CN¹²⁺ at a bond length of 0.6: a lower bound from the local energy of a combination of Slater functions

An electron moves around these fixed nuclei, with positions (x, y, z) in bohr:
  1: charge 7 at (0, 0, −0.232)
  2: charge 6 at (0, 0, 0.368)
E is the ground-state energy. In atomic units, without the constant repulsion between the nuclei, H = −∇²/2 + V, where V is the sum over the nuclei of −(charge)/(distance from the nucleus). Write Δ for ∇².
A variational calculation with many Gaussians gives E ≈ −35.195 (computed). The task is to prove a lower bound without a basis set.

Terms that are alike share a coefficient, and are written as sums:
  Σ is over all the nuclei
  Σ_A is over nucleus 1
  Σ_B is over nucleus 2
  Σ_K is over the pair (1, 2), 0.60 apart
Inside a sum, a is the electron's distance from the first nucleus and b from the second. So |∇a| = 1 and Δa = 2/a, and c = ∇a·∇b is the cosine of the angle between the directions to the two nuclei. Also r² = x² + y² + z².

For a positive function P, which may have cusps but no kink across a surface, the local energy of φ = P is
  W = Hφ/φ = V − ΔP/(2P).
For any state ψ, integration by parts gives ⟨ψ|H − W|ψ⟩ = ∫|∇ψ − ψ∇φ/φ|²/2 ≥ 0, so E ≥ inf W (Barta's inequality). If P is a linear combination of fixed functions, W ≥ a given bound is one linear constraint on the coefficients for each point, so the best bound comes from linear programs, and needs no integrals. Only a few constraints are active. Adding a multiple of f to P changes W at the rate ((V − W)f − Δf/2)/P. The sum of these rates, weighted by the active constraints' Lagrange multipliers, is the rate at which the best bound starts to change, so it gives the coefficient's sign. The exception is an f that outgrows P far away, as a negative coefficient would then make P negative. Limits are for ε → 0⁺. Where W diverges, the constraint is that its leading coefficient is not negative, and the rates are those of that coefficient. The rates use the printed coefficients. Multipliers and optimized values are only computed. The multipliers add up to 1, apart from those where W diverges, and negligible ones are left out. “Proved” means that P > 0 and W ≥ the bound were verified for all configurations by interval arithmetic on boxes, with 1/r as a coordinate far away, and with each pole bounded through its coefficient. Proved bounds are rounded down, and the gaps and their percentages come from the bounds and E as printed.

Far away, W tends to −k²/2 if P falls off as exp(−kr), so the bound can only approach E if k ≤ √(−2E) ≈ 8.39. Start with equal orbitals on all the nuclei, P = Σ(exp(−8.1a)). At a nucleus, W has a pole with coefficient 8.1/P minus the charge. For one nucleus of each kind:
  nucleus 1: P ≈ 1.008, coefficient 1.036
  nucleus 2: P ≈ 1.008, coefficient 2.036
No pole is negative, and E ≥ −49.2 is proved, which leaves a gap of 14 to the computed E. W is lowest at (0, 0, 0.06), 0.29 from nucleus 1, which is constraint (1).

Each new term comes from a scan of simple ones, with exponents and constants sized from the variational calculation. Every candidate in turn is added, with all the coefficients roughly optimized, and is set aside if that fails or makes them very large. One of the rest is picked by how close its bound comes to the computed E, with a penalty for a long formula. The other candidates shown are sampled afterwards, favouring those that gain, but leaving out any that beat it or nearly tie. Pairs of the candidates shown are tried too, though some may be skipped. A pair is kept only if it looks clearly better than those tried that include the term picked and have no tiny coefficient. The search also tries dropping a term that it added earlier. These tries are reported only when they are adopted.

Round 1. About 50 candidates are tried for a term βf, including these:
  f = exp(−8.1√(0.03 + r²)), Δf = (65.61r²/(0.03 + r²) + 8.1r²/((0.03 + r²)√(0.03 + r²)) − 24.3/√(0.03 + r²)) exp(−8.1√(0.03 + r²)).
  f = Σ_K((b − a) exp(−8.1b)), Δf = Σ_K((−2/a + 2/b − 16.2(b − a)/b + 16.2(c − 1) + 65.61(b − a)) exp(−8.1b)).
  f = exp(−8.1√(0.1 + r²)), Δf = (65.61r²/(0.1 + r²) + 8.1r²/((0.1 + r²)√(0.1 + r²)) − 24.3/√(0.1 + r²)) exp(−8.1√(0.1 + r²)).
  f = Σ_A(a² exp(−8.1a)), Δf = Σ_A((6 − 48.6a + 65.61a²) exp(−8.1a)). It outgrows P far away, so β ≥ 0.
With all the coefficients optimized again:
  f | rate at (1) | best β | bound
  exp(−8.1√(0.03 + r²)) | 85 | 0.81 | −39.7
  Σ_K((b − a) exp(−8.1b)) | 7.7 | 0.91 | −44.0
  exp(−8.1√(0.1 + r²)) | 18 | 1.2 | −38.9
  Σ_A(a² exp(−8.1a)) | 0.95 | 6.5 | −44.5
Keep exp(−8.1√(0.1 + r²)), so that P = Σ(exp(−8.1a)) + β exp(−8.1√(0.1 + r²)).
With β = 1.2, E ≥ −38.9 is proved, which leaves a gap of 3.7.
At the optimum, the active constraints are:
  (1) (0, 0, −0.112), 0.12 from nucleus 1: multiplier 0.98
  (2) (0, 0, 0.17), 0.20 from nucleus 2: multiplier 0.02

Round 2. About 50 candidates are tried for a term γf, including these:
  f = Σ_K(exp(−8.1a − 4.05b)), Δf = Σ_K((−16.2/a − 8.1/b + 16.4025(5 + 4c)) exp(−8.1a − 4.05b)).
  f = Σ_B(a³ exp(−8.1a)), Δf = Σ_B((12a − 64.8a² + 65.61a³) exp(−8.1a)). It outgrows P far away, so γ ≥ 0.
  f = Σ_K(exp(−4.05a − 4.05b)/(a + b)), Δf = Σ_K((−8.1/(a(a + b)) − 8.1/(b(a + b)) + 32.805(1 + c)/(a + b) − 2/(a(a + b)²) − 2/(b(a + b)²) + 16.2(1 + c)/(a + b)² + 4(1 + c)/(a + b)³) exp(−4.05a − 4.05b)).
  f = Σ_K(a² exp(−8.1b)), Δf = Σ_K((6 − 16.2a²/b + 65.61a² − 32.4ac) exp(−8.1b)). It outgrows P far away, so γ ≥ 0.
  f = Σ_A(exp(−20a)), Δf = Σ_A((400 − 40/a) exp(−20a)).
  f = z² exp(−15√(0.03 + r²)), Δf = (2 + 225r²z²/(0.03 + r²) + 15r²z²/((0.03 + r²)√(0.03 + r²)) − 105z²/√(0.03 + r²)) exp(−15√(0.03 + r²)).
With all the coefficients optimized again:
  f | rates at (1), (2) | weighted sum | best γ | bound
  Σ_K(exp(−8.1a − 4.05b)) | 4.1, 1.3 | 4.0 | 0.47 | −37.9
  Σ_B(a³ exp(−8.1a)) | −0.11, −0.16 | −0.11 | no gain (meaning under about 1% of what is left to gain)
  Σ_K(exp(−4.05a − 4.05b)/(a + b)) | 8.5, 16 | 8.7 | 0.19 | −38.1
  Σ_K(a² exp(−8.1b)) | −0.24, −6.4 | −0.36 | no gain
  Σ_A(exp(−20a)) | −12, −0.17 | −12 | −0.049 | −38.4
  z² exp(−15√(0.03 + r²)) | 0.12, 0.25 | 0.12 | 27 | −37.7
Keep z² exp(−15√(0.03 + r²)), so that P = Σ(exp(−8.1a)) + β exp(−8.1√(0.1 + r²)) + γz² exp(−15√(0.03 + r²)).
With γ = 27 and β = 1.78, E ≥ −37.7 is proved, which leaves a gap of 2.5.
At the optimum, the active constraints are:
  (1) (0.36, 0, 0.28), 0.37 from nucleus 2: multiplier 0.8
  (2) (0, 0, −0.163), 0.069 from nucleus 1: multiplier 0.18
  (3) (0, 0, −0.01), 0.22 from nucleus 1: multiplier 0.02

Round 3. So far k = 8.1. Try other values in P = Σ(exp(−ka)) + β exp(−k√(0.1 + r²)) + γz² exp(−15√(0.03 + r²)), optimizing the coefficients for each:
  k = 6: −103.12
  k = 6.7: −58.38
  k = 7.2: −41.93
  k = 7.8: −38.26
  k = 8.1: −37.68
  k = 8.3: −38.38
So k stays at 8.1.

Round 4. About 45 candidates are tried for a term δf, including these:
  f = r² exp(−8.1√(0.1 + r²)), Δf = (6 + 65.61r⁴/(0.1 + r²) + 8.1r⁴/((0.1 + r²)√(0.1 + r²)) − 56.7r²/√(0.1 + r²)) exp(−8.1√(0.1 + r²)). It outgrows P far away, so δ ≥ 0.
  f = Σ_A(a² exp(−15a)), Δf = Σ_A((6 − 90a + 225a²) exp(−15a)).
  f = Σ_K(exp(−4.05a − 4.05b)/(a + b)).
  f = Σ_B(exp(−8.1a)/(0.5 + a)), Δf = Σ_B((−16.2/(a(0.5 + a)) + 65.61/(0.5 + a) − 2/(a(0.5 + a)²) + 16.2/(0.5 + a)² + 2/(0.5 + a)³) exp(−8.1a)).
  f = Σ_K(exp(−8.1a − 4.05b)).
  f = Σ_A(a² exp(−8.1a)). It outgrows P far away, so δ ≥ 0.
With all the coefficients optimized again:
  f | rates at (1), (2), (3) | weighted sum | best δ | bound
  r² exp(−8.1√(0.1 + r²)) | 0.60, −0.25, −0.66 | 0.42 | 0.35 | −37.58
  Σ_A(a² exp(−15a)) | −0.016, −0.40, 0.099 | −0.083 | −2.2 | −37.52
  Σ_K(exp(−4.05a − 4.05b)/(a + b)) | −0.97, 3.9, 13 | 0.19 | no gain
  Σ_B(exp(−8.1a)/(0.5 + a)) | −6.0, −1.9, −4.4 | −5.2 | −0.22 | −37.01
  Σ_K(exp(−8.1a − 4.05b)) | −0.34, 3.9, 3.0 | 0.49 | 0.47 | −37.57
  Σ_A(a² exp(−8.1a)) | 0.28, −1.5, 0.14 | −0.043 | no gain
Keep Σ_B(exp(−8.1a)/(0.5 + a)), so that P = Σ(exp(−8.1a)) + β exp(−8.1√(0.1 + r²)) + γz² exp(−15√(0.03 + r²)) + δ Σ_B(exp(−8.1a)/(0.5 + a)).
With δ = −0.2, γ = 20 and β = 1.6, E ≥ −37.07 is proved, which leaves a gap of 1.9.
At the optimum, the active constraints are:
  (1) (0.297, 0, −0.348), 0.32 from nucleus 1: multiplier 0.94
  (2) (0, 0, −0.157), 0.075 from nucleus 1: multiplier 0.06
  (3) (ε, 0, 0.368), on nucleus 2: the coefficient of 1/ε in W, multiplier 0.032

Round 5. About 45 candidates are tried for a term ηf, including these:
  f = Σ_K((a − b)² exp(−4.05a − 4.05b)), Δf = Σ_K((4(a − b)/a − 8.1(a − b)²/a − 4(a − b)/b − 8.1(a − b)²/b + 4(1 − c) + 32.805(1 + c)(a − b)²) exp(−4.05a − 4.05b)).
  f = r² exp(−8.1√(0.1 + r²)). It outgrows P far away, so η ≥ 0.
  f = Σ_K(a² exp(−8.1b)). It outgrows P far away, so η ≥ 0.
  f = Σ_B(exp(−8.1a)), Δf = Σ_B((65.61 − 16.2/a) exp(−8.1a)).
  f = Σ_K(exp(−4.05a − 4.05b)/(a + b)).
With all the coefficients optimized again:
  f | rates at (1), (2), (3) | weighted sum | best η | bound
  Σ_K((a − b)² exp(−4.05a − 4.05b)) | 0.068, 0.67, 0.054 | 0.11 | 4.6 | −36.68
  r² exp(−8.1√(0.1 + r²)) | 0.40, −0.25, −0.026 | 0.36 | 0.33 | −36.93
  Σ_K(a² exp(−8.1b)) | −0.018, −0.10, 1.0 | 0.0091 | no gain
  Σ_B(exp(−8.1a)) | −0.29, −1.8, 2.8 | −0.29 | −0.42 | −36.92
  Σ_K(exp(−4.05a − 4.05b)/(a + b)) | −1.6, 4.3, −0.13 | −1.3 | −0.021 | −36.99
Keep Σ_K((a − b)² exp(−4.05a − 4.05b)), so that P = Σ(exp(−8.1a)) + β exp(−8.1√(0.1 + r²)) + γz² exp(−15√(0.03 + r²)) + δ Σ_B(exp(−8.1a)/(0.5 + a)) + η Σ_K((a − b)² exp(−4.05a − 4.05b)).
With η = 5, δ = −0.24, γ = 10 and β = 2.24, E ≥ −36.7 is proved, which leaves a gap of 1.5.

In all, P = Σ(exp(−8.1a)) + 2.24 exp(−8.1√(0.1 + r²)) + 10z² exp(−15√(0.03 + r²)) − 0.24 Σ_B(exp(−8.1a)/(0.5 + a)) + 5 Σ_K((a − b)² exp(−4.05a − 4.05b))
gives E ≥ −36.7. The gap is 4.3% of the binding energy, −E.